Two unequal rooms joined by one door

The hard box 0 < x < 16, 0 < y < 9 has a thin hard wall at x = 9, open for 2 < y < 5. Bound the lowest levels of the continuum −∇².

Bounds, including those on the lowest level's shift, are rounded outwards (lower ones down, upper ones up). Gaps, percentages and the shift come from the printed numbers.

Without the wall, the first levels are 337π²/20736 = 0.1604 and 145π²/5184 = 0.2761. With the door shut, the first is 2π²/81 = 0.2436939. At energy E, the mode sin qy with q = mπ/9 has κ = √(q² − E), and with unit value at the wall and zero at both ends, its slope drops there by D = κ(coth 9κ + coth 7κ).

Weinstein's method lowers the levels by relaxing ψ = 0 on the wall to the single condition ∫gψ dy = 0. Take g = 1 on (0, 1.75), 9 on (1.75, 2), 12 on (5, 5.25) and 2 on (5.25, 9), so that G = ∫g sin qy dy = [1 + 8 cos(7q/4) − 9 cos(2q) + 12 cos(5q) − 10 cos(21q/4) − 2 cos(9q)]/q. At E = 0.227:

m | κ | D | G | G²/D ≤
1 | 0.324273i | −1.7017 | 9.0620 | −48.25
2 | 0.5103 | 1.0215 | −3.4990 | 11.99
3 | 0.9325 | 1.865 | 4.162 | 9.29
4 | 1.3125 | 2.625 | 3.954 | 5.96
5 | 1.679 | 3.358 | 2.266 | 1.53
6 | 2.0395 | 4.079 | −4.502 | 4.97
7 | 2.3966 | 4.793 | −0.134 | 0.01
8 | 2.7516 | 5.503 | 0.207 | 0.01
9 | 3.1053 | 6.211 | −1.678 | 0.46
10 | 3.458 | 6.916 | −1.889 | 0.52

The later terms add at most 10.70, for a total of at most −2.81. A negative total means that the constraint removes the one level below E, so λ₁ ≥ 0.227. From above, let ψ solve −∇²ψ = Eψ in each room. Across the door it is piecewise linear, with 0 at the ends and 4 at 2.5, 6 at 3.5 and 5 at 4.5. Its transform is F = [−8 sin(2q) + 6 sin(5q/2) + 3 sin(7q/2) + 9 sin(9q/2) − 10 sin(5q)]/q². At E = 0.233:

m | κ | D | F | F²D ≤
1 | 0.333396i | −2.667 | 11.695 | −364.7
2 | 0.5044 | 1.010 | 6.933 | 48.6
3 | 0.9293 | 1.859 | −5.260 | 51.5
4 | 1.310 | 2.620 | −7.269 | 138.5
5 | 1.6773 | 3.355 | −0.279 | 0.3
6 | 2.038 | 4.076 | 2.961 | 35.8
7 | 2.3953 | 4.791 | 0.595 | 1.7
8 | 2.7505 | 5.501 | −0.240 | 0.4
9 | 3.1043 | 6.209 | 1.216 | 9.2
10 | 3.457 | 6.914 | 0.619 | 2.7

The later terms add at most 49.3, for a total of at most −26.7. This has the sign of ∫|∇ψ|² − Eψ², so λ₁ ≤ 0.233. With several functions of each kind the sums become matrices, whose negative eigenvalues count the levels. The first row below starts afresh, with a constant g on each piece of wall and a single hat function in each door, and later rows subdivide these, most finely near the wall's tips.

functions g, ψ | λ₁ | λ₂ | λ₃ | λ₄ | λ₁'s gap/shift | time
2, 1 | 0.218 to 0.235 | 0.293 to 0.309 | 0.518 to 0.568 | 0.6064 to 0.6093 | 133% | 0.1 s
8, 5 | 0.2300 to 0.2316 | 0.3024 to 0.3041 | 0.5497 to 0.5549 | 0.6078 to 0.6084 | 12% | 0.2 s
15, 11 | 0.23066 to 0.23102 | 0.3031 to 0.3036 | 0.5516 to 0.5530 | 0.6081 to 0.6083 | 2.8% | 0.4 s
29, 23 | 0.230821 to 0.230854 | 0.3032 to 0.3034 | 0.5522 to 0.5524 | 0.6082 to 0.6083 | 0.26% | 0.5 s

The shift of λ₁ from the shut room is 0.01283 to 0.01288, and the table divides by the first. That is 15% of what removing the wall would give, with 33% of it open.